Bazley's bounds for two particles in a two-dimensional trap, with van der Waals repulsion

Two particles in ℝ² have H = ½(p₁² + p₂² + r₁² + r₂²) + V in oscillator units, with V = 2000/r⁶ at distance r. E is the lowest level with relative angular momentum 5 (as for polarized fermions) and an unexcited centre of mass.

Bounds are rounded outwards (lower ones down, upper ones up). Gaps come from the printed numbers.

Write the state as f(r) times the free r⁵ exp(−r²/4). On f, H = 7 + K + V, and means ⟨…⟩ have the weight r¹¹ exp(−r²/2). Here Krᵏ = k rᵏ − k(k + 10) rᵏ⁻², so Kr² = −24 + 2r². ⟨Krᵏ⟩ = 0 gives ⟨r⁻⁶⟩ = 1/480, ⟨r⁻⁴⟩ = 1/80, ⟨r⁻²⟩ = 1/10, ⟨r²⟩ = 12, ⟨r⁴⟩ = 168, ⟨r⁶⟩ = 2688, ⟨r⁸⟩ = 48384 and ⟨r¹⁰⟩ = 967680.

K has eigenfunctions f₀ = 1 and f₁ = 1 − (1/12)r², at 0 and 2, and ⟨f₁²⟩ = ⟨1 − (1/6)r² + (1/144)r⁴⟩ = 1 − 2 + 7/6 = 1/6. If P projects on the first n, Schwarz's inequality gives Bazley's V ≥ P(PV⁻¹P)⁻¹P. K plus this smaller operator is an n × n matrix with all other levels untouched, so its levels are lower bounds. V⁻¹ = r⁶/2000 needs
⟨f₀|r⁶|f₀⟩ = ⟨r⁶⟩ = 2688
⟨f₀|r⁶|f₁⟩ = ⟨r⁶ − (1/12)r⁸⟩ = 2688 − 4032 = −1344
⟨f₁|r⁶|f₁⟩ = ⟨r⁶ − (1/6)r⁸ + (1/144)r¹⁰⟩ = 2688 − 8064 + 6720 = 1344.
Normalized, V⁻¹ ≈ [[1.344, −1.646], [−1.646, 4.032]], which is inverted before rounding.
n = 1 gives the level 2000/2688 ≈ 0.744 < 2, so E − 7 ≥ 0.744.
For n = 2, inverting and adding K gives [[1.4881, 0.6075], [0.6075, 2.4960]], with lowest eigenvalue 1.99205 − √(0.50395² + 0.6075²) ≈ 1.203 < 4, so E − 7 ≥ 1.202.

From above, ⟨1/r⁶ − (1/12)/r⁴⟩ = 1/480 − 1/960 = 1/960 and ⟨1/r⁶ − (1/6)/r⁴ + (1/144)/r²⟩ = 1/480 − 1/480 + 1/1440 = 1/1440 give the Ritz matrix [[4.167, 5.103], [5.103, 10.333]], with lowest eigenvalue 7.25 − √(3.083² + 5.103²) ≈ 1.288. Here are the bounds on E − 7, with gaps relative to V's shift of this level, about 1.25.
n | lower | upper | gap
1 | 0.744 | 4.167 | 274%
2 | 1.202 | 1.288 | 6.9%
4 | 1.246 | 1.267 | 1.7%
8 | 1.2536 | 1.2552 | 0.13%
16 | 1.254753 | 1.254800 | 0.0038%
32 | 1.25479283 | 1.25479342 | 4.7×10⁻⁵%
Inner projections and Rayleigh–Ritz on 24 powers of r, odd ones included (0.23 s), give 1.254793295 ≤ E − 7 ≤ 1.254793323. Altogether 8.254793295 ≤ E ≤ 8.254793323.